Is the CCSD density matrix that of any state? 2-pyrone (C₅H₄O₂) with C1–O1 at 1.7 Å, (8e, 8o)

The model geometry is planar Cs, with these bond lengths in Å: C1–O1 1.20; C1–C2 1.45; C1–O2 1.39; C2–C3 1.35; C3–C4 1.42; C4–C5 1.35; C5–O2 1.33; C2–H1 1.08; C3–H2 1.08; C4–H3 1.08; C5–H4 1.08. Angles: C4–C3–C2 120°, C1–C2–C3 121°, C5–C4–C3 118°, O1–C1–C2 126°, H2–C3–C2 121°, H1–C2–C3 123°, H3–C4–C3 121°, H4–C5–C4 124°. From there C1–O1 is set to 1.7 Å, the pieces moving rigidly. H is the Coulomb Hamiltonian of 8 electrons in the 8 natural orbitals of a ¹A′ CASSCF/6-31G solution, with 21 inner orbitals (20 a′, 1 a″) kept full. This finite model is defined by its integrals in double precision, and its lower bounds say nothing about the continuum.

Orbitals (Cs labels; main atomic weights):
1 (a″): π(C–C); C4 2p 33%, C3 2p 33%, C2 2p 19%
2 (a″): π(C–C); C2 2p 28%, C5 2p 27%, C1 2p 18%
3 (a′): σ(C1–O1); O1 2p 54%, C1 2p 30%
4 (a″): mixed π; O1 2p 66%, C1 2p 14%
5 (a″): π*(C1–O1, C1–O2); C1 2p 39%, O1 2p 27%, C3 2p 18%
6 (a″): π*(C–C); C5 2p 33%, C2 2p 26%, C4 2p 21%
7 (a′): σ*(C1–O1); O1 2p 44%, C1 2p 29%
8 (a″): π*(C–C); C3 2p 29%, C4 2p 25%, C2 2p 21%

The determinant Φ with occupations |22220000⟩ lies at −341.0409 hartree. E is H's lowest singlet eigenvalue, in millihartree (mEh) from there, and −E will be called the correlation energy. Which positivity conditions do the CCSD moments break, and does that take the CCSD energy below E?

Energy bounds are rounded outwards (lower ones down, upper ones up), and the Hartree–Fock, MP2, CCSD and CCSD(T) energies towards E. The bounds' gaps, and the percentages that follow, come from the printed numbers.

⟨H⟩ is linear in the one- and two-electron density matrices (the moments), so its minimum under conditions that every state obeys is a lower bound, here certified in interval arithmetic. The minimizing moments are called the optimum. With annihilators a, occupations n = a†a and their total N, ⟨B†B⟩ ≥ 0 for any linear combination B of monomials aa (D), a†a† (Q) or a†a (G). For aaa (T1) or a†aa (T2), the three-electron terms cancel in ⟨B†B + BB†⟩ ≥ 0. The moments are spin-invariant, and obey the sum rules ⟨X(N − 8)⟩ = ⟨XS_z⟩ = 0 for X = 1 or a†a.

Full CI (924 ¹A′ functions) gives a state Ψ with the leading weights |22220000⟩ 0.784, |22202000⟩ 0.053, |22111010⟩ 0.026, |22020020⟩ 0.021, |11220101⟩ 0.016, |20220200⟩ 0.014. Ψ proves E ≤ −196.95 and is numerically exact, so a lower bound's gap to that is its own slack. MP2, CCSD (iterated from the CISD amplitudes) and CCSD(T) are floating-point values for the same H, on the restricted Hartree–Fock solution that Φ relaxes to. Its HOMO–LUMO gap is 0.41 hartree. In mEh from Φ, it lies at −24.40, MP2 at −121.88, CCSD at −186.87 and CCSD(T) at −196.55.

The CCSD moments are symmetrized matrix elements between its left (Λ) and right states. They obey the sum rules and give its energy, but since the two states differ, squares need not be positive. Like the optima, they are uncertified. In this selection, n with no arrow counts both spins, and S is an orbital's spin.
rounded mean of | Ψ | CCSD | DQG+T1+T2 | DQG
n₁ | 1.935 | 1.939 | 1.934 | 1.926
n₂ | 1.898 | 1.904 | 1.897 | 1.885
n₃ | 1.897 | 1.908 | 1.890 | 1.881
n₄ | 1.795 | 1.862 | 1.792 | 1.763
n₅ | 0.206 | 0.142 | 0.210 | 0.236
n₆ | 0.108 | 0.100 | 0.110 | 0.124
n₇ | 0.104 | 0.093 | 0.110 | 0.120
n₈ | 0.056 | 0.052 | 0.057 | 0.065
a†₅↑a†₅↓a₄↓a₄↑ | −0.226 | −0.179 | −0.225 | −0.254
a†₇↑a†₇↓a₃↓a₃↑ | −0.163 | −0.152 | −0.168 | −0.179
a†₆↑a†₆↓a₂↓a₂↑ | −0.127 | −0.129 | −0.128 | −0.152
S₃·S₇ | −0.020 | −0.021 | −0.020 | −0.025
S₅·S₇ | −0.017 | −0.019 | −0.018 | −0.024

An eigenvalue is the least value of a condition's mean square over B with coefficients of norm 1. For the CCSD moments:
condition | eigenvalue | its operator B
D | −0.0017 | 0.80 a₅↓a₅↑ − 0.28 a₇↓a₇↑ − 0.27 a₆↓a₅↑ + 0.27 a₆↑a₅↓ + 0.19 a₈↓a₅↑ + …
Q | −0.0018 | 0.89 a†₄↑a†₄↓ − 0.24 a†₃↑a†₃↓ − 0.18 a†₂↑a†₄↓ + 0.18 a†₂↓a†₄↑ − 0.17 a†₂↑a†₂↓ + …
G | −0.0052 | 0.50 a†₃↑a₇↑ + 0.50 a†₃↓a₇↓ − 0.45 a†₄↑a₅↑ − 0.45 a†₄↓a₅↓ + 0.11 a†₄↑a₆↑ + …
T1 | −0.0016 | 0.57 a₅↓a₅↑a₃↑ + 0.48 a₇↑a₅↑a₄↓ − 0.45 a₇↑a₅↓a₄↑ − 0.22 a₇↑a₅↑a₂↓ + 0.21 a₇↑a₅↓a₂↑ + …
T2 | −0.0076 | 0.39 n₅↑a₄↑ − 0.31 a†₃↓a₇↓a₄↑ − 0.29 a†₃↑a₇↑a₄↑ + 0.28 a†₄↓a₅↓a₄↑ + 0.27 n₅↓a₄↑ + …

CCSD violates D, for example on orbitals 3 [σ(C1–O1)], 5 [π*(C1–O1, C1–O2)] and 7 [σ*(C1–O1)]. Take B₁ = a₃↓a₃↑, B₂ = a₅↓a₅↑ and B₃ = a₇↓a₇↑.
rounded mean of | Ψ | CCSD
B₁†B₁ = n₃↑n₃↓ | 0.9281 | 0.9325
B₂†B₂ = n₅↑n₅↓ | 0.0705 | 0.0389
B₃†B₃ = n₇↑n₇↓ | 0.0313 | 0.0254
B₁†B₂ = a†₃↑a†₃↓a₅↓a₅↑ | −0.0224 | −0.0262
B₁†B₃ = a†₃↑a†₃↓a₇↓a₇↑ | −0.1625 | −0.1516
B₂†B₃ = a†₅↑a†₅↓a₇↓a₇↑ | 0.0107 | 0.0115
For B = B₁ − B₂ + 6B₃, the last column gives ⟨B†B⟩ = 0.9325 + 0.0389 + 36×0.0254 + 2×0.0262 − 12×0.1516 − 12×0.0115 = −0.0190, against 0.0918 in Ψ.

CCSD violates Q, for example on orbitals 2 [π(C–C)], 4 [mixed π] and 5 [π*(C1–O1, C1–O2)]. Take B₁ = a†₂↑a†₅↑ and B₂ = a†₂↑a†₄↑.
rounded mean of | Ψ | CCSD
B₁†B₁ = (1−n₂↑)(1−n₅↑) = 1 − n₂↑ − n₅↑ + n₂↑n₅↑ | 0.03383 | 0.03742
B₂†B₂ = (1−n₂↑)(1−n₄↑) = 1 − n₂↑ − n₄↑ + n₂↑n₄↑ | 0.00546 | −0.00003
B₁†B₂ = −(1 − n₂↑)a†₄↑a₅↑ | 0.00033 | 0.00379
The last column's −0.00003 for B₂ is already impossible, and the cross term makes it worse. For B = B₁ − 6B₂, ⟨B†B⟩ = 0.03742 − 36×0.00003 − 12×0.00379 = −0.00914, against 0.22643 in Ψ.

CCSD violates G, for example on orbitals 3 [σ(C1–O1)], 4 [mixed π], 5 [π*(C1–O1, C1–O2)] and 7 [σ*(C1–O1)]. Take B₁ = a†₇↑a₃↓, B₂ = a†₄↑a₅↓ and B₃ = a†₃↑a₇↓.
rounded mean of | Ψ | CCSD
B₁†B₁ = n₃↓(1−n₇↑) = n₃↓ − n₃↓n₇↑ | 0.93049 | 0.93457
B₂†B₂ = (1−n₄↑)n₅↓ = n₅↓ − n₄↑n₅↓ | 0.07672 | 0.04280
B₃†B₃ = (1−n₃↑)n₇↓ = n₇↓ − n₃↑n₇↓ | 0.03377 | 0.02740
B₁†B₂ = a†₃↓a₇↑a†₄↑a₅↓ = −a†₃↓a†₄↑a₇↑a₅↓ | 0.05255 | 0.05205
B₁†B₃ = a†₃↓a₇↑a†₃↑a₇↓ = −a†₃↑a†₃↓a₇↓a₇↑ | 0.16250 | 0.15156
B₂†B₃ = a†₅↓a₄↑a†₃↑a₇↓ = −a†₃↑a†₅↓a₇↓a₄↑ | 0.02213 | 0.01962
For B = B₁ + 2B₂ − 7B₃, the last column gives ⟨B†B⟩ = 0.93457 + 4×0.04280 + 49×0.02740 + 4×0.05205 − 14×0.15156 − 28×0.01962 = −0.01463, against 0.20766 in Ψ.

CCSD violates T1, for example on orbitals 2 [π(C–C)], 3 [σ(C1–O1)], 4 [mixed π] and 7 [σ*(C1–O1)]. Take B₁ = a₇↓a₃↑a₂↑, B₂ = a₇↓a₄↑a₃↑, B₃ = a₇↑a₄↓a₃↑ and B₄ = a₇↑a₃↑a₂↓ (braces are anticommutators).
rounded mean of | Ψ | CCSD
{B₁†, B₁} = n₂↑n₃↑n₇↓ + (1−n₂↑)(1−n₃↑)(1−n₇↓) = 1 − n₂↑ − n₃↑ − n₇↓ + n₂↑n₃↑ + n₂↑n₇↓ + n₃↑n₇↓ | 0.01659 | 0.01759
{B₂†, B₂} = n₃↑n₄↑n₇↓ + (1−n₃↑)(1−n₄↑)(1−n₇↓) | 0.00884 | 0.00841
{B₃†, B₃} = n₃↑n₄↓n₇↑ + (1−n₃↑)(1−n₄↓)(1−n₇↑) | 0.00678 | 0.00711
{B₄†, B₄} = n₂↓n₃↑n₇↑ + (1−n₂↓)(1−n₃↑)(1−n₇↑) | 0.00511 | 0.00568
{B₁†, B₂} = −[n₃↑n₇↓ − (1−n₃↑)(1−n₇↓)]a†₂↑a₄↑ = (1 − n₃↑ − n₇↓)a†₂↑a₄↑ | −0.00368 | −0.00433
{B₁†, B₃} = −[n₃↑ + (1−n₃↑)]a†₂↑a†₇↓a₇↑a₄↓ = −a†₂↑a†₇↓a₇↑a₄↓ | 0.00208 | 0.00249
{B₁†, B₄} = [n₃↑ + (1−n₃↑)]a†₂↑a†₇↓a₇↑a₂↓ = a†₂↑a†₇↓a₇↑a₂↓ | 0.00069 | 0.00093
{B₂†, B₃} = [n₃↑ + (1−n₃↑)]a†₄↑a†₇↓a₇↑a₄↓ = a†₄↑a†₇↓a₇↑a₄↓ | 0.00528 | 0.00635
{B₂†, B₄} = −[n₃↑ + (1−n₃↑)]a†₄↑a†₇↓a₇↑a₂↓ = −a†₄↑a†₇↓a₇↑a₂↓ | 0.00208 | 0.00249
{B₃†, B₄} = −[n₃↑n₇↑ − (1−n₃↑)(1−n₇↑)]a†₄↓a₂↓ = (1 − n₃↑ − n₇↑)a†₄↓a₂↓ | 0.00078 | 0.00065
For B = B₁ + 2B₂ − 2B₃ − B₄, the last column gives ⟨B†B + BB†⟩ = 0.01759 + 4×0.00841 + 4×0.00711 + 0.00568 − 4×0.00433 − 4×0.00249 − 2×0.00093 − 8×0.00635 − 4×0.00249 + 4×0.00065 = −0.00195, against 0.01232 in Ψ.

The lower bounds L are:
conditions | L | gap over −E | seconds
DQ | −1631.13 | 728% | 0.2
DQG | −218.15 | 11% | 0.3
DQG+T1 | −204.50 | 3.8% | 0.6
DQG+T1+T2 | −199.33 | 1.2% | 5.8
Each comes with an identity ⟨H⟩ − L = a sum of squares, which holds for any moments that obey the sum rules. Split by condition, the certificates found give, in mEh:
certificate | moments | D | Q | G | T1 | T2 | rounding | ⟨H⟩ − L
DQ | Ψ | 650.47 | 783.69 | – | – | – | 0.02 | 1434.18
DQ | CCSD | 649.60 | 794.66 | – | – | – | 0.00 | 1444.26
DQG | Ψ | 2.18 | 3.41 | 15.58 | – | – | 0.03 | 21.20
DQG | CCSD | 2.61 | 5.06 | 23.61 | – | – | 0.00 | 31.28
DQG+T1 | Ψ | 0.70 | 0.65 | 3.94 | 2.24 | – | 0.02 | 7.55
DQG+T1 | CCSD | 0.88 | 0.86 | 13.01 | 2.88 | – | 0.00 | 17.63
DQG+T1+T2 | Ψ | 0.05 | 0.03 | 1.22 | 0.02 | 1.05 | 0.01 | 2.38
DQG+T1+T2 | CCSD | 0.29 | 0.17 | 5.32 | 0.04 | 6.64 | 0.00 | 12.46

CCSD is at least 10.08 mEh above E (about 5.1% of −E), although no state has its moments. CCSD(T) is at least 0.40 mEh above E (about 0.20% of −E). MP2 is at least 75.07 mEh above E (about 38% of −E).